Boundary terms in a cluster bound for the extended Hubbard model on the kagome lattice at n = 1/2

Spin-½ electrons move on an infinite two-dimensional lattice with sites A, B and C in each cell. Each cell's bonds, with the far end's cell offset in brackets, are A–B, A–C, B–C, B–A(1,0), C–A(0,1), B–C(1,−1). Each site has four bonds.

  H = Σ_bonds [−t T_ij + V n_i n_j] + Σ_sites U d_i,

with T_ij = Σ_σ (c†_iσ c_jσ + h.c.), n_i = n_i↑ + n_i↓ and d_i = n_i↑ n_i↓. Here t = 1, V = 3 and U = 4. There are n = 1/2 electrons per site, or 3/2 per cell, and e is the ground-state energy per site.

Take the cluster A01 B01 C01 C10 A11, with sites numbered 1 to 5 in that order. Sites are named by position, so B10 is site B of cell (1,0). Which equalities between the means of equivalent operators raise its lower bound on e most, starting from equal weights?

Bounds are rounded outwards (lower ones down, upper ones up). Gaps and percentages come from the printed numbers.

Averaging a ground state over the lattice's symmetries keeps its energy and gives equivalent terms equal means. All sites are equivalent. So if a cluster operator h has the same total coefficient, for each type of term, as one cell of H − μ Σ n_i, then 3e − 1.5μ = ⟨h⟩, which is at least the lowest level λ of h over all sectors of particle number and Sᶻ. Each bound has its own best μ, and a cluster's means refer to a mixture of the lowest states of h with the right density. The cluster has the bonds 12 13 23 24 25 45. Equal weights give
  h = −(T_12 + T_13 + T_23 + T_24 + T_25 + T_45) + 2.4(d_1 + d_2 + d_3 + d_4 + d_5) + 3(n_1 n_2 + n_1 n_3 + n_2 n_3 + n_2 n_4 + n_2 n_5 + n_4 n_5) − μ[0.6(n_1 + n_2 + n_3 + n_4 + n_5)],
and e ≥ −0.8570 at μ ≈ 2.59. The largest sector has 100 states. Some of the means that should agree are (uncertified)
  d_1 0.060, d_2 0.043;
  T_12 0.690, T_13 1.084;
  n_1 0.543, n_2 0.327.

Upper bounds come from trial states. Uncorrelated sites, filled at random so as to minimize just the on-site terms, have energy 1.5. A Hartree–Fock state in a tripled cell (local spins up to 0.13, hardly any net spin, densities that differ by up to 0.27 on equivalent sites) gives e ≤ −0.0736. Separate strips holding 8/9 of the bonds, in matrix-product states of bond dimension 120, give e ≤ −0.1127. A gap is the distance from a lower bound to −0.1127, relative to the energy 1.5 + 0.1127 = 1.6127 gained over the uncorrelated sites.

If operators F and G are equivalent in the lattice, a multiple of F − G may be added to h, and the best one forces ⟨F⟩ = ⟨G⟩. Below, operators are averaged over the permutations generated by (4 5), (1 3) and (1 4)(3 5). We write S_i for the spin at i, P_ij = c†_i↑ c†_i↓ c_j↓ c_j↑ + h.c., X_ij = Σ_σ (c†_iσ c_jσ + h.c.) n_i,−σ, Y_ij = Σ_σ (c†_iσ c_jσ + h.c.)(n_i,−σ − n_j,−σ)² and S_ij = ½ c†_i σ c_j + h.c. (σ being the Pauli matrices). For the five types of operator whose means disagree most, among simple ones on up to three orbitals, imposing just the most violated relation gives
  T_13 − T_12, with mean 0.394: e ≥ −0.7465;
  n_1 − n_2, with mean 0.216: e ≥ −0.8281;
  Y_13 − Y_12, with mean 0.137: e ≥ −0.8378;
  X_13 − X_21, with mean 0.074: e ≥ −0.8451;
  P_13 − P_12, with mean 0.063: e ≥ −0.8179.
Each step below makes such trials and keeps the best, reoptimizing all coefficients. An arrow is a translation, and ~ another symmetry.
step | F | G | their sites | ⟨F⟩, ⟨G⟩ before | both after | lower bound | its rise as a share of the starting gap
1 | T_13 | T_12 | A01 C01 ~ A01 B01 | 1.084, 0.690 | 0.909 | −0.7465 | 15%
2 | X_21 | X_13 | B01 A01 ~ A01 C01 | 0.321, 0.174 | 0.204 | −0.6658 | 11%
3 | P_13 | P_12 | A01 C01 ~ A01 B01 | 0.112, 0.083 | 0.083 | −0.6570 | 1.2%
4 | n_1 | n_2 | A01 ~ B01 | 0.507, 0.472 | 0.500 | −0.6524 | 0.6%
5 | S_1·S_2 | S_1·S_3 | A01 B01 ~ A01 C01 | −0.069, −0.081 | −0.073 | −0.6498 | 0.3%
6 | n_1 n_2 | n_1 n_3 | A01 B01 ~ A01 C01 | 0.138, 0.106 | 0.127 | −0.6335 | 2.2%
7 | S_1·S_23 | S_2·S_13 | A01 B01 C01 ~ B01 A01 C01 | −0.125, −0.138 | −0.135 | −0.6306 | 0.4%
8 | d_2 | d_1 | B01 ~ A01 | 0.070, 0.062 | 0.067 | −0.6268 | 0.5%
9 | X_21 | X_12 | B01 A01 ~ A01 B01 | 0.213, 0.206 | 0.210 | −0.6241 | 0.4%
10 | n_2 T_13 | n_1 T_23 | B01 A01 C01 ~ A01 B01 C01 | 0.222, 0.216 | 0.220 | −0.6238 | 0.04%

Steps 2, 3, 5, 7, 9 and 10 bring in operators that h did not contain. Rounded to three decimals, the final certificate, at μ = 4.271, adds to h
  2.284(T_13 − T_12) − 0.3(X_21 − X_13) − 0.143(P_13 − P_12) + 1.829(n_1 − n_2) − 0.184(S_1·S_2 − S_1·S_3) + 3.649(n_1 n_2 − n_1 n_3) + 2.159(S_1·S_23 − S_2·S_13) + 4.899(d_2 − d_1) + 1.927(X_21 − X_12) + 0.33(n_2 T_13 − n_1 T_23).
With 0, 1, 2, … electrons the lowest levels are about 0.00, −6.55, −8.278, −8.278, −8.278, −8.14, −7.56, −6.26, −4.43, 23.64, 58.37. The proved minimum gives e ≥ [−8.2781 + 4.271 × 1.5]/3 ≥ −0.6239. A separate certificate, not shown, has less rounded coefficients, and its own minimum over all particle numbers gives −0.6238.

Optimizing the weights of H's terms imposes 4 relations and gives −0.6467. Whole families, with R_kij = c†_k↑ c†_k↓ (c_i↓ c_j↑ + c_j↓ c_i↑) + h.c., add to that:
family | more relations | lower bound | share of that gap closed
+ X_ij | 2 | −0.6325 | 2.7%
+ S_k·S_ij | 1 | −0.6394 | 1.4%
+ n_i d_j | 2 | −0.6421 | 0.9%
+ S_i·S_j | 1 | −0.6456 | 0.2%
+ d_k T_ij | 1 | −0.6458 | 0.2%
+ n_k T_ij | 1 | −0.6463 | 0.1%
+ the families on up to two orbitals together | 8 | −0.6286 | 3.4%
+ the families on up to three orbitals together | 14 | −0.6222 | 4.6%
The single families' largest mismatches at the optimized weights are X_21 0.225 against X_12 0.180; S_1·S_23 −0.105 against S_2·S_13 −0.132; n_2 d_1 0.005 against n_1 d_2 0.002; S_1·S_3 −0.048 against S_1·S_2 −0.066; d_1 T_23 0.005 against d_2 T_13 0.003; n_2 T_13 0.203 against n_1 T_23 0.177.
The families Y_ij, P_ij, R_kij, n_k S_i·S_j, d_i d_j and d_k S_i·S_j, with six relations in all, gain next to nothing alone and have no row. The last row took 0.2 s from a warm start, and the ten chosen relations reach 99.3% of its gain over their starting point.

The gap 0.5095 of the best bound splits among the terms of H by the difference of their uncertified means:
term | coefficient per site | mean in the bound | in the best trial state | part of the gap
d_i | 4 | 0.0629 | 0.0677 | 0.0192
T_ij | −2 | 0.8406 | 0.6180 | 0.4452
n_i n_j | 6 | 0.1346 | 0.1421 | 0.0450
These approximate parts add up to 0.5094.

Result: −0.6222 ≤ e ≤ −0.1127, a gap of 32%. The lower bound comes from adding the families on up to three orbitals together, by a separate certificate that is not shown. The best mean-field energy found, −0.0736, is too high by 0.0391 to 0.5486.